Proving the ground-state spin of a seven-site cluster with 11 bonds as the repulsion varies

The seven sites have one orbital each, and the 11 bonds are 1–2–3–4–5, 1–3, 1–5, 1–6, 1–7, 2–7, 3–6 and 3–7. The Hamiltonian is H = −t Σ hᵢⱼ + U Σ nᵢ↑nᵢ↓, where hᵢⱼ = Σσ (c†ᵢσ cⱼσ + h.c.) hops along a bond. Here t = 1, so energies are in units of t.

E(S) is the finite model's lowest energy with four electrons and total spin S. Which spin is lowest at each point of 4 ≤ U ≤ 12?

Lower bounds are rounded down, intervals where the spin is proved are rounded inwards, and those that contain a crossing outwards. Percentages come from the printed intervals.

The one-electron levels are −3.537, −1, −0.307, 0, 1, 1.843 and 2, so four free electrons close a shell below a gap of 0.693. Values on a grid prove nothing in between, but each E is a minimum of functions linear in U, and so is concave. It therefore lies above the chord through any two lower bounds, between their points, and below the straight line ⟨H(U)⟩ of any one trial state, whose slope is that state's number of doubly occupied sites. The lower bounds below come from verified Cholesky factorizations (the numbers of multiplets are 196 for S = 0 and 210 for S = 1; 0.2 s in all), and the lines from the lowest state at each point, rounded upwards.

U | E(0) ≥ | line above E(0) | E(1) ≥ | line above E(1) | other spins ≥
4 | −7.4523 | −8.3839 + 0.233U | −7.3477 | −8.0506 + 0.1758U | −4.8435
6 | −7.0737 | −7.9943 + 0.1535U | −7.0496 | −7.8049 + 0.1259U | −4.8435
7 | −6.9338 | −7.8268 + 0.1276U | −6.9330 | −7.6878 + 0.1079U | −4.8435
8 | −6.8166 | −7.6765 + 0.1076U | −6.8328 | −7.5776 + 0.0932U | −4.8435
9.5 | −6.6732 | −7.4803 + 0.085U | −6.7067 | −7.4266 + 0.0758U | −4.8435
12 | −6.4943 | −7.2172 + 0.0603U | −6.5443 | −7.2117 + 0.0557U | −4.8435

The lines above E(1) from U = 9.5 and 12 meet at U ≈ 10.6915, at a height of −6.6162. The nearest rival chord, under E(0), is at −6.5879 there and clears both ends too, so S = 1 on that whole interval. Between U = 6 and 7, the chord under E(1) minus the line −7.9943 + 0.1535U above E(0) goes from 0.0237 to −0.0132, which gives S = 0 from 6 up to 6.642. Between U = 8 and 7, the chord under E(0) minus the line −7.5776 + 0.0932U above E(1) goes from 0.0154 to −0.0086, which gives S = 1 from 8 down to 7.359. The points were chosen one at a time, each near the middle of a long stretch that was still open. Using every interval's chords and the lines from its two ends, they decide this much:

point added | proved | share of the range left open
4 and 12 | S = 0 on (4, 4.78); S = 1 on (11.24, 12) | 81%
8 | S = 0 on (4, 4.99); S = 1 on (7.77, 9.21) and (10.04, 12) | 45%
6 | S = 0 on (4, 6.52); S = 1 on (7.57, 9.21) and (10.04, 12) | 24%
7 | S = 0 on (4, 7.02); S = 1 on (7.14, 9.21) and (10.04, 12) | 12%
9.5 | S = 0 on (4, 7.02); S = 1 on (7.14, 12) | 1.5%

The singlet and the triplet cross somewhere in 7.02 ≤ U ≤ 7.14. At U = 7 their lines' slopes are 0.1276 and 0.1079, so raising U favours the triplet.